The 5gπ level of SiH¹⁴⁺ at R = 0.6 bohr

An electron in ℝ³ has H = −½Δ − 14/r_A − 1/r_B in atomic units, with A and B fixed 0.6 apart. In ξ = (r_A+r_B)/0.6 and η = (r_B−r_A)/0.6, 5gπ has axial angular momentum m = 1, no node in ξ and 3 nodes in η. We enclose the 5gπ eigenvalue E.

Bounds are rounded outwards (lower ones down, upper ones up). Gaps and percentages come from the printed numbers, unless stated otherwise.

At R = 0 the level is the 5g state of charge 15, at −9/2. 2pπ, 3dπ, 4fπ and 5gπ never cross, so at large R they end at −49/2 (n = 2 on A), −98/9 (n = 3 on A), −49/8 (n = 4 on A) and −98/25 (n = 5 on A), 5gπ with parabolic numbers n₁ = 0, n₂ = 3. The united-atom series −9/2 − (17/275)R² estimates −4.52225, without proof.

With E = −(50/9)p², 2r_Ar_B(H−E) splits into
X = −∂(ξ²−1)∂ + 1/(ξ²−1) + p²(ξ²−1) − 9ξ on ξ > 1 and Y = −∂(1−η²)∂ + 1/(1−η²) + p²(1−η²) − 7.8η on |η| < 1.
Let α be X's lowest eigenvalue, and β Y's fourth. Both grow with p, and they cancel at the p of 5gπ. So any p and λ with α ≥ λ ≥ −β prove E ≥ −(50/9)p², and the reverse inequalities prove the reverse.

For a lower bound take p = 0.91 and λ = −20.7, and put ν = 9/2p = 450/91 and x = 1.82(ξ−1). Expand in Laguerre functions, f = √x e^(−x/2) Σ cₖLₖ⁽¹⁾(x), whose squared norms go as the binomials C(k+1,1). X is the diagonal 3.64(k+1) − ν(ν−1) − 9, plus D†D with D = x d/dx + x/2 − 359/91, minus 0.91/(x+3.64). D†D is a sum of squares that link neighbouring k. The last term is −1/4 plus more squares, since f²x/(x+3.64) is the minimum of (f−d)² + xd²/3.64 over a second series d with coefficients dₖ. Dropping the squares that reach k ≥ 3 can only lower X + 20.7. It leaves a diagonal tail ≥ 6.50 and this form, exact in the proof and rounded here:
−4.419c₀² − 1.557c₁² + 8.584c₂² + (3.445c₀ + 2c₁)² + 2(2.445c₁ + 3c₂)² + 0.25(c₀ − d₀)² + 0.5(c₁ − d₁)² + 0.75(c₂ − d₂)² + 0.1374(d₀ − d₁)² + 0.4121(d₁ − d₂)².
Gaussian elimination, here and below on the exact form, gives the pivots 0.387 (d₀), 7.54 (c₀), 1.00 (d₁), 8.43 (c₁), 0.989 (d₂), 1.59 (c₂). Each negative one counts an eigenvalue under λ, and with no negative pivot, α ≥ −20.7.

On series Σ (2l+1)uₗPₗ⁽¹⁾(η) of associated Legendre functions, Y − 20.7 has the form Σ C(l+1,2)[(2l+1)(l²+l−28.5)uₗ² + 7.8(l+2)(uₗ−uₗ₊₁)² + 0.8281(l+2)(l+3)(uₗ−uₗ₊₂)²/(2l+3)]. Dropping the squares that reach l ≥ 8 leaves a tail ≥ 43.5 and this symmetric 7×7 band matrix:
l | diagonal | to l+1 | to l+2 | pivot
1 | −54.11 | −23.4 | −1.987 | −54.1
2 | −213.4 | −93.6 | −7.098 | −203
3 | −346.9 | −234 | −16.56 | −304
4 | −24.28 | −468 | −31.62 | 151
5 | 1605 | −819 | −53.51 | 230
6 | 5847 | −1310 | – | 2212
7 | 12914 | – | – | 11853
With 3 negative pivots, β ≥ 20.7 and E ≥ −(50/9)(0.91)² ≥ −4.61.

For an upper bound keep every square, but set the coefficients with k ≥ 3 or l ≥ 8 to zero, which can only raise α and β. At p = 0.89, λ = −20.9 and ν = 450/89, X + 20.9 gives
−5.299c₀² − 3.478c₁² + 5.464c₂² + (3.556c₀ + 2c₁)² + 2(2.556c₁ + 3c₂)² + 3(1.556c₂)² + 0.25(c₀ − d₀)² + 0.5(c₁ − d₁)² + 0.75(c₂ − d₂)² + 0.1404(d₀ − d₁)² + 0.4213(d₁ − d₂)² + 0.8427d₂²,
which is about −1.3 at (d₀, c₀, d₁, c₁, d₂, c₂) = (−1, −2, 1, 2, 0, −1), so α < −20.9. Y − 20.9 gives Σ C(l+1,2)[(2l+1)(l²+l−28.7)uₗ² + 7.8(l+2)(uₗ−uₗ₊₁)² + 0.7921(l+2)(l+3)(uₗ−uₗ₊₂)²/(2l+3)]:
l | diagonal | to l+1 | to l+2 | pivot
1 | −54.80 | −23.4 | −1.901 | −54.8
2 | −216.7 | −93.6 | −6.789 | −207
3 | −356.1 | −234 | −15.84 | −314
4 | −43.97 | −468 | −30.24 | 126
5 | 1569 | −819 | −51.18 | −84.3
6 | 5870 | −1310 | – | 16086
7 | 14911 | – | – | 14907
With 4 negative pivots, β < 20.9 and E < −4.40.

Keeping N Laguerre and L Legendre terms, and tuning p, gives these bounds on E. The spreads are the distances between the two bounds on α, and on β, at the true p.
N | L | α spread | β spread | lower | upper | gap/(−E) | time
0 | 0 | – | – | −9.67 | none | – | 6 ms
2 | 5 | 4 | 1 | −5.08 | −3.81 | 28% | 9 ms
3 | 7 | 0.5 | 0.002 | −4.57 | −4.45 | 2.7% | 10 ms
4 | 7 | 0.004 | 0.002 | −4.5233 | −4.5219 | 0.031% | 9 ms
5 | 9 | 2×10⁻⁵ | 3×10⁻⁷ | −4.5225139 | −4.5225087 | 0.00011% | 9 ms
6 | 9 | 9×10⁻⁷ | 3×10⁻⁷ | −4.52251224 | −4.52251199 | 5.5×10⁻⁶% | 8 ms
The first row, with no squares, solves 4p + 4.5/p − 20.25/p² = −2.95. With long cuts but one whole group of squares omitted, the bound is −7.27 without 7.8(1−η) (61% too low), −5.58 without D†D (23% too low), −4.614 without p²(1−η²) (2.0% too low) and −4.556 without the differences of the dₖ (0.74% too low). The estimate −4.52225 was 0.0058% too high.

Uncertified, the eigenfunctions of X and Y for 5gπ have ⟨ξ⟩ = 4.975, ⟨ξ²⟩ = 27.44, ⟨η⟩ = −0.085 and ⟨η²⟩ = 0.480. So ⟨1/r_A⟩ = (10/3)(4.975 − 0.085)/(27.44 − 0.480) = 0.605, ⟨1/r_B⟩ = (10/3)(4.975 + 0.085)/(27.44 − 0.480) = 0.626. Their unrounded values give ⟨−½Δ⟩ = 4.57 and, by the virial theorem, dE/dR = −0.075.

Stretching SiH¹⁴⁺ in 5gπ, cuts that reach a gap of 0.01% before rounding give:
R | p | N | L | E
0.3 | 0.45 | 5 | 7 | [−4.5056, −4.5055]
0.6 | 0.90 | 5 | 7 | [−4.5230, −4.5224]
1 | 1.5 | 4 | 9 | [−4.5616, −4.5613]
1.5 | 2.3 | 4 | 10 | [−4.6137, −4.6135]
2.5 | 3.8 | 4 | 11 | [−4.5504, −4.5499]
5 | 7.2 | 3 | 15 | [−4.1997, −4.1992]
At R = 1.5 the level is below both its limits, so neither −9/2 nor −98/25 bounds it from below.